Is there a gap in a qubit chain with the moves 0101 ↔ 1011 and 1000 ↔ 1001?

Each site of an infinite chain has the states |0⟩, |1⟩, and H = Σhᵢ, where hᵢ acts on 4 consecutive sites as P₁ + P₂ + P₃, with orthogonal projectors on
P₁: 2|0101⟩ − |1011⟩
P₂: |1000⟩ + 2|1001⟩
P₃: the span of |0010⟩, |1100⟩
Bound Δ, the infimum of the positive spectrum over all finite defects and domain walls between zero-energy states.

All bounds are rounded outwards (lower ones down, upper ones up). The percentage width comes from the printed bounds, as does the percentage after “at least”, which is rounded down.

Up to period 3, the repeating patterns on which no term acts are 0 and 1.

Upper bounds. H maps a finite defect in such patterns only to other shapes and positions of it, and any positive level among these is at least Δ (z is the Bloch phase per step, tried at ±1). A search of hundreds of defects for low levels gave these examples:
- …111 01100 111…, …111 010100 111…, …111 011000 111… and …111 0101000 111… form a closed class, which stays in place. On it 5H = [[10,−2,2,0], [−2,8,0,2], [2,0,7,−2], [0,2,−2,5]]. Here the lowest level is (5 − √5)/5 ≤ 0.5528.
- …111 0100000 111…, …111 0100100 111…, …111 01001000 111… and …111 01000000 111… form a closed class, which stays in place. On it 5H = [[1,2,0,0], [2,13,2,0], [0,2,10,2], [0,0,2,1]]. Here the lowest level is (5 − 2√5)/5 ≤ 0.1056.
- …111 011110100 111… belongs to a closed class of 16 shapes, which stays in place. Here the lowest level is at most 0.02757.
- …111 0 111… reaches more than 1000 shapes. Keeping 3, 10, 40, 200, 1000 of them, always adding the narrowest neighbour (widths up to 4, 6, 9, 10, 13), and minimizing ⟨H²⟩/⟨H⟩, which ignores zero modes, gives Δ ≤ 0.0475, 0.02756, 0.02139, 0.021270, 0.021269, the last at z = 1.

On 5 sites, h₁+h₂ splits the strings on which it acts into connected classes:
00010 (and 3 more with this spectrum): 1
00101 01011 10111: [[9,−2,0], [−2,5,−2], [0,−2,1]]/5, characteristic polynomial (x − 1)(25x² − 50x + 1), eigenvalues (5 − 2√6)/5, 1, (5 + 2√6)/5
01000 01001 (and 3 more with this spectrum): [[1,2], [2,4]]/5, eigenvalues 0, 1
10000 10010: [[1,2], [2,9]]/5, characteristic polynomial 5x² − 10x + 1, eigenvalues (5 − 2√5)/5, (5 + 2√5)/5
11000 11001: [[6,2], [2,9]]/5, eigenvalues 1, 2

On 7 sites, h₁+h₂+h₃+h₄ has these lowest classes:
0001010 0010110 0101110 1011110: [[9,−2,0,0], [−2,10,−2,0], [0,−2,5,−2], [0,0,−2,1]]/5, characteristic polynomial (x − 1)(25x³ − 100x² + 97x − 2), eigenvalues 0.0211, 1, 1.59, 2.39
0010101 0011011 0101101 1011101: [[13,−2,−2,0], [−2,1,0,0], [−2,0,5,−2], [0,0,−2,1]]/5, characteristic polynomial 125x⁴ − 500x³ + 450x² − 60x + 1, eigenvalues 0.0194, 0.137, 1.09, 2.76
0100001 0100101 0101011 0110111 1010101 1011011 1101101: [[1,2,0,0,0,0,0], [2,13,−2,0,0,0,0], [0,−2,9,−2,0,−2,0], [0,0,−2,1,0,0,0], [0,0,0,0,8,−2,−2], [0,0,−2,0,−2,2,0], [0,0,0,0,−2,0,1]]/5, eigenvalues 0.00710, 0.0950, 0.138, 0.295, …
1000011 1000101 1001011 1001101 1010111 1101111: [[1,0,2,0,0,0], [0,10,−2,2,0,0], [2,−2,14,0,−2,0], [0,2,0,4,0,0], [0,0,−2,0,5,−2], [0,0,0,0,−2,1]]/5, characteristic polynomial 625x⁶ − 4375x⁵ + 10575x⁴ − 10685x³ + 4296x² − 476x + 8, eigenvalues 0.0204, 0.140, 0.673, 1.09, …

Lower bounds. Let εₘ be the least nonzero level of m consecutive terms with open ends. Terms more than 3 apart commute, so their products are ≥ 0, and ‖h‖ ≤ 1. Squaring the block and adding its translates, as Knabe did, then gives Δ ≥ (mεₘ − 3²)/(m − 3), which no length below makes positive. More flexibly, a semidefinite program makes Σᵢⱼhᵢhⱼ/(m − |i − j|) − γΣhᵢ/m + Y⊗1 − 1⊗Y ≥ 0 on the block, where Y acts on the excited states of m − 1 terms, within each class of strings that they connect. Over all translates Y cancels and only distant products are missing, so H² ≥ γH and Δ ≥ γ.
m | largest matrix | εₘ ≥ | in the class of | unknowns in Y | γ | seconds
4 | 7 | 0.00709 | 0100001 | 66 | fails (≈ −0.76) | 0.1
5 | 13 | 0.00857 | 01000010 | 201 | fails (≈ −0.38) | 0.4
6 | 40 | 0.0114 | 010000110 | 593 | fails (≈ −0.038) | 0.4
7 | 121 | 0.0129 | 0010000101 | 2138 | 0.021257 | 7
8 | 298 | 0.0135 | 00010000101 | – | not run | 0.3

What mattered at m = 7. Each version of that inequality is limited by a worst block state (uncertified), whose products at distance 0, 1, … add up to about the best γ, in units of its energy. With Y = 0 it has <1, 1, 24, 15, ≈0, 60, ≈0% of its energy on successive terms, whereas Y forces equal shares.
version | % of its energy in the leading parts of h | products by distance | γ
Y = 0 | P₁: 75, P₃: 25 | 1.000, 0.371, −0.719, −1.169, ≈0, ≈0, ≈0 | none
no products beyond distance 3 | P₁: 75, P₃: 17, P₂: 8 | 1.000, 0.223, −0.912, −0.586 | none
full | P₁: 57, P₃: 42, the rest: 1 | 1.0000, −1.1024, 0.2070, −0.0836, 0.0002, 0.0001, ≈0 | 0.021257

So 0.021257 ≤ Δ ≤ 0.021269, a width of 0.056% of the upper bound. The level ε₈ ≤ 0.0136, with <1, 1, 6, 13, 19, 17, 26, 18% of its energy on successive terms, lies at least 36% below Δ: the ends put it inside the bulk gap.